Relaxation rate of a kinetically constrained three-state chain

In equilibrium the sites of an infinite chain independently hold 0, 1 or 2, with probabilities 1/4, 1/2 and 1/4. Site i is redrawn at rate 1 in the surroundings 0·1, 0·2, 1·0, 1·1, 2·1 (the dot is site i), and is frozen otherwise. Bound the generator's gap Δ.

All bounds are rounded outwards (lower ones down, upper ones up). The percentage width comes from the printed bounds.

Minus the generator is H = Σhᵢ, where hᵢ = g(1 − average over site i), and the rate g depends on the context, which is written with a dot for that site. A site with 1 on its right is always mobile, so that string can spread to free any site, and only constants are invariant.

On 2 free sites (in parentheses) between fixed ones, the slowest blocks of H are
0(00,01,02,11,12,21,22)2 (and 1 more with this spectrum): [[3,−2,−1,0,0,0,0], [−1,5,−1,−2,0,−1,0], [−1,−2,6,0,−2,0,−1], [0,−1,0,2,0,−1,0], [0,0,−1,0,2,0,−1], [0,−1,0,−2,0,3,0], [0,0,−1,0,−2,0,3]]/4, characteristic polynomial x(x − 1)²(16x² − 32x + 13)(4x² − 8x + 1), eigenvalues 0, (2 − √3)/2, (4 − √3)/4, 1 (×2), (4 + √3)/4, …
0(01,02,10,11,12,21,22)0 (and 1 more with this spectrum): [[3,0,0,−2,0,−1,0], [0,3,0,0,−2,0,−1], [0,0,3,−2,−1,0,0], [−1,0,−1,4,−1,−1,0], [0,−1,−1,−2,5,0,−1], [−1,0,0,−2,0,3,0], [0,−1,0,0,−2,0,3]]/4, characteristic polynomial x(x − 1)²(8x² − 16x + 7)(2x² − 4x + 1), eigenvalues 0, (2 − √2)/2, (4 − √2)/4, 1 (×2), (4 + √2)/4, …

Upper bounds. A test function Σₓe^(ikx)uₓ gives Δ ≤ f/S, its Dirichlet form over its variance, per site. Below, [w] is 1 where the string w occurs and 0 elsewhere. For u = [222] at k = 0, f sums probability × rate × |change|² over one direction of each move that contributes: 0(2→0)22 1/256 × 1/4 × 1; 0(2→1)22 1/256 × 1/2 × 1; 22(2→0)1 1/128 × 1/4 × 1; 22(2→1)1 1/128 × 1/2 × 1. S is the Fourier sum of the covariances at all distances. The best few distinct bounds from each length of string, with k the best multiple of π/2 or π/3 for each u:
u | mean | covariance at distance 0, 1, … | k | S | f | Δ ≤
[0] | 1/4 | 3/16 | 0 | 3/16 | 33/256 | 11/16
[12] | 1/8 | 7/64, −1/64 | π | 9/64 | 11/128 | 11/18
[22] | 1/16 | 15/256, 3/256 | 0 | 21/256 | 9/256 | 3/7
[122] | 1/32 | 31/1024, −1/1024, −1/1024 | π/2 | 33/1024 | 1/64 | 16/33
[222] | 1/64 | 63/4096, 15/4096, 3/4096 | 0 | 99/4096 | 9/1024 | 4/11
Optimizing u on 1, 2, 3, 4, 5 sites (2, 6, 18, 54, 162 parameters, 0.08 s) gives Δ ≤ 11/16, 0.369, 0.197, 0.139, 0.115 at k = 0.

Lower bounds. Let εₘ be the least nonzero level of m consecutive terms with the worst fixed boundary. Terms more than 1 apart commute, so their products are ≥ 0, and ‖h‖ ≤ 1. Squaring the block and adding its translates, as Knabe did, then gives Δ ≥ (mεₘ − 1)/(m − 1), which no length below makes positive. More flexibly, a semidefinite program makes Σᵢⱼhᵢhⱼ/(m − |i − j|) − γΣhᵢ/m + Y⊗1 − 1⊗Y ≥ 0 on the block, where Y acts on the excited states of m − 1 terms, within each class of strings that they connect. Over all translates Y cancels and only distant products are missing, so H² ≥ γH and Δ ≥ γ.
m | largest matrix | εₘ ≥ | that boundary | unknowns in Y | γ | seconds
2 | 9 | 0.1339 | 0…2 | 15 | fails (≈ −0.47) | 0.02
3 | 27 | 0.0240 | 0…2 | 212 | fails (≈ −0.073) | 0.07
4 | 81 | 0.0199 | 0…2 | 2587 | 0.00469 | 5
5 | 243 | 0.0171 | 0…2 | – | not run | 0.2

What mattered at m = 4. Each version of that inequality is limited by a worst block state (uncertified), whose products at distance 0, 1, … add up to about the best γ, in units of its energy. With Y = 0 it has 9, 43, 41, 7% of its energy on successive terms, whereas Y forces equal shares.
version | % of its energy in the leading contexts | products by distance | γ
Y = 0 | 0·2: 81, 0·1: 17, 1·1: 1, 1·0: 1, the rest: <1 | 1.000, −1.307, 0.006, 0.0003 | none
no products beyond distance 1 | 0·2: 57, 1·0: 29, 0·1: 6, 1·1: 5, the rest: 3 | 1.000, −1.202 | none
full | 0·2: 75, 1·0: 15, 1·1: 5, 0·1: 3, the rest: 2 | 1.0000, −1.1097, 0.1021, 0.0123 | 0.00469

So 0.00469 ≤ Δ ≤ 0.115, a width of 96% of the upper bound.